The order of the low levels of BeHeH⁵⁺ (line with spacings R and 3R/2, R = 1 bohr)

Two electrons move in the continuum around fixed nuclei: He, Be and H lie on a line in that order, with spacings R and 3R/2, where R = 1. In atomic units Ĥ = h₁ + h₂ + 1/r₁₂, with h = −∇²/2 − 2/r_He − 4/r_Be − 1/r_H. Energies omit the nuclear repulsion, 8/1 + 4/1.5 + 2/2.5 ≈ 11.467. The point group is C∞v, of whose rotations about the z axis only multiples of 45° are used to sort the states. Levels are numbered 1¹Σ⁺, 2¹Σ⁺, … in each sector. How much of their order can be proved?

Bounds are rounded outwards (lower ones down, upper ones up). Gaps come from the printed numbers.

The states of h below −1.21 are counted by the eigenvalues above 1 of its Birman–Schwinger kernel. Expanding that in 1950 Sturmians, with a bound on the rest, shows that eigenvalue number 31 is at most 0.955, so there are only 30: 10×σ + 6×π + 3×δ + φ. Gaussian orbitals |i⟩ approximate those, and 3×σ + 2×π more allow for correlation. Bounds on their residuals prove h ≥ Σ eᵢ|i⟩⟨i| − 1.21(1 − P), where P projects on all 37. These are the main ones used below, with their radius about the centre of charge, their mean inverse distance from each kind of centre (which shows where they sit) and their e:

orbital | √⟨r²⟩ | ⟨1/r_He⟩ | ⟨1/r_Be⟩ | ⟨1/r_H⟩ | e
1σ | 0.440 | 1.05 | 3.96 | 0.65 | −10.704
2σ | 1.05 | 2.29 | 1.25 | 0.46 | −5.833
1π | 1.13 | 0.87 | 1.16 | 0.56 | −4.144
3σ | 1.40 | 0.58 | 1.10 | 1.14 | −4.085
4σ | 1.6 | 0.82 | 0.79 | 0.77 | −2.968
2π | 1.8 | 0.71 | 0.69 | 0.57 | −2.570
5σ | 2.1 | 0.83 | 0.72 | 0.44 | −2.556
1δ | 1.9 | 0.56 | 0.63 | 0.45 | −2.284
6σ | 2.5 | 0.49 | 0.67 | 0.66 | −2.148
3π | 2.4 | 0.50 | 0.61 | 0.43 | −2.142

Without repulsion a configuration has its bare energy, the sum of its e. A state with an electron outside P is only known to lie above −10.704 − 1.21 = −11.914, a ceiling on every bound from these orbitals. Bazley's projection restores part of the repulsion: by Cauchy–Schwarz, 1/r₁₂ is at least the operator that is (Q r₁₂ Q)⁻¹ on a set Q of configurations and 0 elsewhere, so that replacement lowers every level. Here Q holds all 1369 products, and the true Ĥ in the same space gives upper bounds (19 s). Each gap is relative to the level's distance below the one-electron ion at −10.701.

level | leading configuration (uncertified) | its bare energy | lower | upper | gap
1¹Σ⁺ | (1σ)² 98% | −10.704 − 10.704 = −21.408 | −19.301 | −19.075 | 2.7%
1³Σ⁺ | 1σ 2σ 99% | −10.704 − 5.833 = −16.537 | −15.576 | −15.544 | 0.66%
2¹Σ⁺ | 1σ 2σ 97% | −10.704 − 5.833 = −16.537 | −15.402 | −15.300 | 2.2%
2³Σ⁺ | 1σ 3σ 98% | −10.704 − 4.085 = −14.789 | −13.981 | −13.962 | 0.58%
1³Π | 1σ 1π 98% | −10.704 − 4.144 = −14.848 | −13.895 | −13.866 | 0.92%
3¹Σ⁺ | 1σ 3σ 94% | −10.704 − 4.085 = −14.789 | −13.881 | −13.823 | 1.9%
1¹Π | 1σ 1π 95% | −10.704 − 4.144 = −14.848 | −13.797 | −13.738 | 1.9%
3³Σ⁺ | 1σ 4σ 95% | −10.704 − 2.968 = −13.672 | −12.995 | −12.969 | 1.1%
4¹Σ⁺ | 1σ 4σ 91% | −10.704 − 2.968 = −13.672 | −12.982 | −12.947 | 1.6%
4³Σ⁺ | 1σ 5σ 91% | −10.704 − 2.556 = −13.260 | −12.684 | −12.649 | 1.8%
2³Π | 1σ 2π 96% | −10.704 − 2.570 = −13.274 | −12.650 | −12.626 | 1.2%
2¹Π | 1σ 2π 95% | −10.704 − 2.570 = −13.274 | −12.646 | −12.620 | 1.4%
5¹Σ⁺ | 1σ 5σ 85% | −10.704 − 2.556 = −13.260 | −12.645 | −12.576 | 3.7%
1³Δ | 1σ 1δ 95% | −10.704 − 2.284 = −12.988 | −12.431 | −12.392 | 2.3%
1¹Δ | 1σ 1δ 95% | −10.704 − 2.284 = −12.988 | −12.430 | −12.388 | 2.5%
5³Σ⁺ | 1σ 6σ 89% | −10.704 − 2.148 = −12.852 | −12.340 | −12.316 | 1.5%
3³Π | 1σ 3π 92% | −10.704 − 2.142 = −12.846 | −12.326 | −12.303 | 1.4%

The same calculation puts every other level at −12.296 or above, so exactly 5·1 + 3·2 + 5·3 + 4·6 = 50 states lie lower, counting each level's spin and spatial degeneracy. The proved order is 1¹Σ⁺ < 1³Σ⁺ < 2¹Σ⁺ < 2³Σ⁺ < {1³Π, 3¹Σ⁺} < 1¹Π < {3³Σ⁺, 4¹Σ⁺} < {4³Σ⁺, 2³Π, 2¹Π, 5¹Σ⁺} < {1³Δ, 1¹Δ} < {5³Σ⁺, 3³Π}, with chains of overlapping enclosures in braces. Within braces, 4³Σ⁺ lies below 2¹Π and 5¹Σ⁺. Repulsion puts 3¹Σ⁺ below 1¹Π, although 1σ 3σ starts 0.059 above 1σ 1π.

Separate Temple–Lehmann bounds with correlated Gaussians narrow 1¹Σ⁺ to [−19.0902389, −19.0902256], 1³Σ⁺ to [−15.5471958, −15.5470993] and 1³Π to [−13.870550, −13.869995].

Where one configuration makes up at least half of both a triplet and a singlet of the same symmetry, the best of these enclosures test Hund's rule. The means are those of the pure configuration in each spin:

configuration | levels | ⟨r₁₂⟩ | ⟨1/r₁₂⟩ | singlet − triplet | lower level
1σ 2σ | 1³Σ⁺, 2¹Σ⁺ | 1.13, 1.03 | 1.01, 1.28 | [0.1450993, 0.2471958] | triplet
1σ 3σ | 2³Σ⁺, 3¹Σ⁺ | 1.36, 1.33 | 0.859, 1.04 | [0.081, 0.158] | triplet
1σ 1π | 1³Π, 1¹Π | 1.16, 1.07 | 1.02, 1.21 | [0.072995, 0.132550] | triplet
1σ 4σ | 3³Σ⁺, 4¹Σ⁺ | 1.57, 1.57 | 0.737, 0.778 | [−0.013, 0.048] | undecided
1σ 5σ | 4³Σ⁺, 5¹Σ⁺ | 2.01, 1.99 | 0.637, 0.730 | [0.004, 0.108] | triplet
1σ 2π | 2³Π, 2¹Π | 1.72, 1.71 | 0.677, 0.692 | [−0.020, 0.030] | undecided
1σ 1δ | 1³Δ, 1¹Δ | 1.86, 1.86 | 0.623, 0.630 | [−0.038, 0.043] | undecided